Temple–Kato bounds from the top down for a quadratic-plus-quartic potential in two dimensions

(a) A particle in two dimensions has H = −∇² + V with V = 2r⁴ − r² (ħ²/2m = 1). E₀ < E₁ < … are its levels among radial states. Starting from a crude lower bound on E₂, enclose E₁ and then E₀.
(b) E₀ < E₁ < … are its levels with angular momentum ℓ = 2. The rest is as in (a).
(c) E₀ < E₁ < … are its levels with angular momentum ℓ = 3. The rest is as in (a).

Bounds are rounded outwards (lower ones down, upper ones up), and energy variances are rounded up. Gaps and percentages come from the rounded numbers as printed.

(a) Here ∇²ψ = ψ″ + ψ′/r, with weight r.

The harmonic potential V₀ = 25r²/4 has levels eₙ = (5/2)(4n + 2). Since
  V − V₀ + 53/8 = 2r⁴ − 29r²/4 + 53/8 = 2(r² − 29/16)² + 7/128 ≥ 0
min–max gives E₂ ≥ 25 − 53/8 = 147/8.

Write η for a state's mean energy and σ² for its variance. For χ = (r² − 1/2)φ with φ = e^(−5r²/4), (H − 11)χ = (2r⁶ − 33r⁴/4 + 61r²/8 − 1)φ. Averaging over the normalized φ², ⟨rⁿ⁺²⟩/⟨rⁿ⟩ = (n + 2)/5, so ⟨r²⟩ = 2/5, ⟨r⁴⟩ = 8/25, ⟨r⁶⟩ = 48/125, ⟨r⁸⟩ = 384/625, ⟨r¹⁰⟩ = 768/625 and ⟨r¹²⟩ = 9216/3125. Then
  ‖χ‖² = ⟨r⁴ − r² + 1/4⟩ = 8/25 − 2/5 + 1/4 = 17/100
  (χ, (H − 11)χ) = ⟨2r⁸ − 37r⁶/4 + 47r⁴/4 − 77r²/16 + 1/2⟩ = 768/625 − 444/125 + 94/25 − 77/40 + 1/2 = 59/5000
  ‖(H − 11)χ‖² = ⟨4r¹² − 33r¹⁰ + 1577r⁸/16 − 2077r⁶/16 + 4777r⁴/64 − 61r²/4 + 1⟩ = 36864/3125 − 25344/625 + 37848/625 − 6231/125 + 4777/200 − 61/10 + 1 = 18497/25000
so η₁ = 11 + (59/5000)/(17/100) = 9409/850 and σ₁² = (18497/25000)/(17/100) − (59/850)² < 4.35. As (H − E₁)(H − 147/8) ≥ 0, E₁ ≥ 9409/850 − 4.35/(147/8 − 9409/850) > 10.4739.

Now E₁ ≥ 31/3 serves in Temple's inequality for the lowest level. For ψ = (1 + 2r²/3)φ with φ = e^(−4r²/3), (H − 2)ψ = (4r⁶/3 − 92r⁴/27 + 11r²/9 + 2/3)φ. Averaging over the normalized φ², ⟨rⁿ⁺²⟩/⟨rⁿ⟩ = 3(n + 2)/16, so ⟨r²⟩ = 3/8, ⟨r⁴⟩ = 9/32, ⟨r⁶⟩ = 81/256, ⟨r⁸⟩ = 243/512, ⟨r¹⁰⟩ = 3645/4096 and ⟨r¹²⟩ = 32805/16384. Then
  ‖ψ‖² = ⟨4r⁴/9 + 4r²/3 + 1⟩ = 1/8 + 1/2 + 1 = 13/8
  (ψ, (H − 2)ψ) = ⟨8r⁸/9 − 76r⁶/81 − 70r⁴/27 + 5r²/3 + 2/3⟩ = 27/64 − 19/64 − 35/48 + 5/8 + 2/3 = 11/16
  ‖(H − 2)ψ‖² = ⟨16r¹²/9 − 736r¹⁰/81 + 10840r⁸/729 − 1592r⁶/243 − 247r⁴/81 + 44r²/27 + 4/9⟩ = 3645/1024 − 1035/128 + 1355/192 − 199/96 − 247/288 + 11/18 + 4/9 = 2015/3072
so η = 2 + (11/16)/(13/8) = 63/26 and σ² = (2015/3072)/(13/8) − (11/26)² < 0.225. Thus E₀ ≥ 63/26 − 0.225/(31/3 − 63/26) > 2.3946.

Since E₀ ≤ 63/26, also (H − 63/26)(H − E₁) ≥ 0, and χ gives Kato's E₁ ≤ 9409/850 + 4.35/(9409/850 − 63/26) < 11.5726.

So 2.3946 ≤ E₀ ≤ 2.4231, a gap of 1.1% of the zero-point energy (2.54). Numerically (uncertified) E₀ ≈ 2.41058. On the same scale the lower bound misses it by 0.63%, and the upper by 0.49%. The interval 10.4739 ≤ E₁ ≤ 11.5726, around the numerical 10.87532, is 13% of the numerical spacing.

(b) Writing ψ = r²e^(2iθ)f(r) makes f a radial function in 6 dimensions, with ∇²f = f″ + 5f′/r and weight r⁵.

The harmonic potential V₀ = 9r² has levels eₙ = 3(4n + 6). Since
  V − V₀ + 25/2 = 2r⁴ − 10r² + 25/2 = 2(r² − 5/2)² ≥ 0
min–max gives E₂ ≥ 42 − 25/2 = 59/2.

For χ = (r² − 5/4)φ with φ = e^(−3r²/2), (H − 22)χ = (2r⁶ − 25r⁴/2 + 41r²/2 − 7)φ. Averaging over the normalized φ², ⟨rⁿ⁺²⟩/⟨rⁿ⟩ = (n + 6)/6, so ⟨r²⟩ = 1, ⟨r⁴⟩ = 4/3, ⟨r⁶⟩ = 20/9, ⟨r⁸⟩ = 40/9, ⟨r¹⁰⟩ = 280/27 and ⟨r¹²⟩ = 2240/81. Then
  ‖χ‖² = ⟨r⁴ − 5r²/2 + 25/16⟩ = 4/3 − 5/2 + 25/16 = 19/48
  (χ, (H − 22)χ) = ⟨2r⁸ − 15r⁶ + 289r⁴/8 − 261r²/8 + 35/4⟩ = 80/9 − 100/3 + 289/6 − 261/8 + 35/4 = −11/72
  ‖(H − 22)χ‖² = ⟨4r¹² − 50r¹⁰ + 953r⁸/4 − 1081r⁶/2 + 2381r⁴/4 − 287r² + 49⟩ = 8960/81 − 14000/27 + 9530/9 − 10810/9 + 2381/3 − 287 + 49 = 449/81
so η₁ = 22 + (−11/72)/(19/48) = 1232/57 and σ₁² = (449/81)/(19/48) − (22/57)² < 13.9. As (H − E₁)(H − 59/2) ≥ 0, E₁ ≥ 1232/57 − 13.9/(59/2 − 1232/57) > 19.851.

Now E₁ ≥ 39/2 serves in Temple's inequality for the lowest level. For f = φ = e^(−5r²/4), (H − 15)f = (2r⁴ − 29r²/4)φ. Averaging over the normalized φ², ⟨rⁿ⁺²⟩/⟨rⁿ⟩ = (n + 6)/5, so ⟨r²⟩ = 6/5, ⟨r⁴⟩ = 48/25, ⟨r⁶⟩ = 96/25 and ⟨r⁸⟩ = 1152/125. Then
  (f, (H − 15)f) = ⟨2r⁴ − 29r²/4⟩ = 96/25 − 87/10 = −243/50
  ‖(H − 15)f‖² = ⟨4r⁸ − 29r⁶ + 841r⁴/16⟩ = 4608/125 − 2784/25 + 2523/25 = 3303/125
so η = 15 − 243/50 = 507/50 and σ² = 3303/125 − (243/50)² = 7011/2500. Thus E₀ ≥ 507/50 − (7011/2500)/(39/2 − 507/50) = 5117/520 > 9.840.

Since E₀ ≤ 507/50, also (H − 507/50)(H − E₁) ≥ 0, and χ gives Kato's E₁ ≤ 1232/57 + 13.9/(1232/57 − 507/50) < 22.826.

So 9.840 ≤ E₀ ≤ 10.140, a gap of 3.0% of the height above the bottom of the well (10.1). Numerically (uncertified) E₀ ≈ 10.0012. On the same scale the lower bound misses it by 1.6%, and the upper by 1.4%. The interval 19.851 ≤ E₁ ≤ 22.826, around the numerical 21.4250, is 26% of the numerical spacing.

(c) Writing ψ = r³e^(3iθ)f(r) makes f a radial function in 8 dimensions, with ∇²f = f″ + 7f′/r and weight r⁷.

The harmonic potential V₀ = 9r² has levels eₙ = 3(4n + 8). Since
  V − V₀ + 25/2 = 2r⁴ − 10r² + 25/2 = 2(r² − 5/2)² ≥ 0
min–max gives E₂ ≥ 48 − 25/2 = 71/2.

For χ = (r² − 3/2)φ with φ = e^(−3r²/2), (H − 27)χ = (2r⁶ − 13r⁴ + 24r² − 23/2)φ. Averaging over the normalized φ², ⟨rⁿ⁺²⟩/⟨rⁿ⟩ = (n + 8)/6, so ⟨r²⟩ = 4/3, ⟨r⁴⟩ = 20/9, ⟨r⁶⟩ = 40/9, ⟨r⁸⟩ = 280/27, ⟨r¹⁰⟩ = 2240/81 and ⟨r¹²⟩ = 2240/27. Then
  ‖χ‖² = ⟨r⁴ − 3r² + 9/4⟩ = 20/9 − 4 + 9/4 = 17/36
  (χ, (H − 27)χ) = ⟨2r⁸ − 16r⁶ + 87r⁴/2 − 95r²/2 + 69/4⟩ = 560/27 − 640/9 + 290/3 − 190/3 + 69/4 = 23/108
  ‖(H − 27)χ‖² = ⟨4r¹² − 52r¹⁰ + 265r⁸ − 670r⁶ + 875r⁴ − 552r² + 529/4⟩ = 8960/27 − 116480/81 + 74200/27 − 26800/9 + 17500/9 − 736 + 529/4 = 1585/324
so η₁ = 27 + (23/108)/(17/36) = 1400/51 and σ₁² = (1585/324)/(17/36) − (23/51)² < 10.2. As (H − E₁)(H − 71/2) ≥ 0, E₁ ≥ 1400/51 − 10.2/(71/2 − 1400/51) > 26.18.

Now E₁ ≥ 26 serves in Temple's inequality for the lowest level. For f = φ = e^(−5r²/4), (H − 20)f = (2r⁴ − 29r²/4)φ. Averaging over the normalized φ², ⟨rⁿ⁺²⟩/⟨rⁿ⟩ = (n + 8)/5, so ⟨r²⟩ = 8/5, ⟨r⁴⟩ = 16/5, ⟨r⁶⟩ = 192/25 and ⟨r⁸⟩ = 2688/125. Then
  (f, (H − 20)f) = ⟨2r⁴ − 29r²/4⟩ = 32/5 − 58/5 = −26/5
  ‖(H − 20)f‖² = ⟨4r⁸ − 29r⁶ + 841r⁴/16⟩ = 10752/125 − 5568/25 + 841/5 = 3937/125
so η = 20 − 26/5 = 74/5 and σ² = 3937/125 − (26/5)² = 557/125. Thus E₀ ≥ 74/5 − (557/125)/(26 − 74/5) = 20163/1400 > 14.40.

Since E₀ ≤ 74/5, also (H − 74/5)(H − E₁) ≥ 0, and χ gives Kato's E₁ ≤ 1400/51 + 10.2/(1400/51 − 74/5) < 28.26.

So 14.40 ≤ E₀ ≤ 14.80, a gap of 2.7% of the height above the bottom of the well (14.8). Numerically (uncertified) E₀ ≈ 14.649. On the same scale the lower bound misses it by 1.7%, and the upper by 1.0%. The interval 26.18 ≤ E₁ ≤ 28.26, around the numerical 27.131, is 17% of the numerical spacing.